Matching powers in a factorization for a sextic potential in four dimensions

A particle in four dimensions has H = −∇² + V with V = 9r⁶/4 + 6r⁵ + 13r⁴ + 12r³ − 3r² − 14r (ħ²/2m = 1). E₀ is its lowest energy with angular momentum ℓ = 1. Choose the factorization so as to cancel as much of V as possible. Does it give E₀ exactly?

Bounds are rounded outwards (lower ones down, upper ones up). Percentages come from the rounded numbers as printed.

Writing ψ = rYf(r), with Y a spherical harmonic, makes f a radial function in 6 dimensions, with ∇²f = f″ + 5f′/r and weight r⁵.

For real W(r), integrating ‖f′ + Wf‖² by parts gives H = A†A + U, with A = d/dr + W and U = V + div W − W², where div W = W′ + 5W/r (it is enough to treat f that vanish near r = 0). As A†A ≥ 0, E₀ ≥ inf U, and a number lies under U if the difference can be written with no negative term. Take W = ar³ + br² + kr, and cancel the coefficients in U of
  r⁶: 9/4 − a² = 0, take a = 3/2
  r⁵: 6 − 2ab = 6 − 3b = 0, so b = 2
  r⁴: −2ak − b² + 13 = 9 − 3k = 0, so k = 3

With W = 3r³/2 + 2r² + 3r,
  div W = 12r² + 14r + 18 and W² = 9r⁶/4 + 6r⁵ + 13r⁴ + 12r³ + 9r²
  U = 18
is constant. A annihilates χ = exp(−∫W), and χ = e^(−3r⁴/8 − 2r³/3 − 3r²/2) has finite energy. So E₀ = 18 exactly.

For comparison: the state f = e^(−a²r²/2) has ⟨rⁿ⁺²⟩/⟨rⁿ⟩ = (n + 6)/(2a²) and ⟨r⟩ = 15√π/(16a), and kinetic energy 3a². So ⟨H⟩ = 3a² + 135/a⁶ + 2835√π/(32a⁵) + 156/a⁴ + 315√π/(8a³) − 9/a² − 105√π/(8a), which has a minimum near a = 2.41, and a = 5/2 gives E₀ ≤ 75/4 + 1728/3125 + 567√π/625 + 2496/625 + 63√π/25 − 36/25 − 21√π/4 < 18.63. That is too high by 2.7% of the height above the bottom of the well (23.2).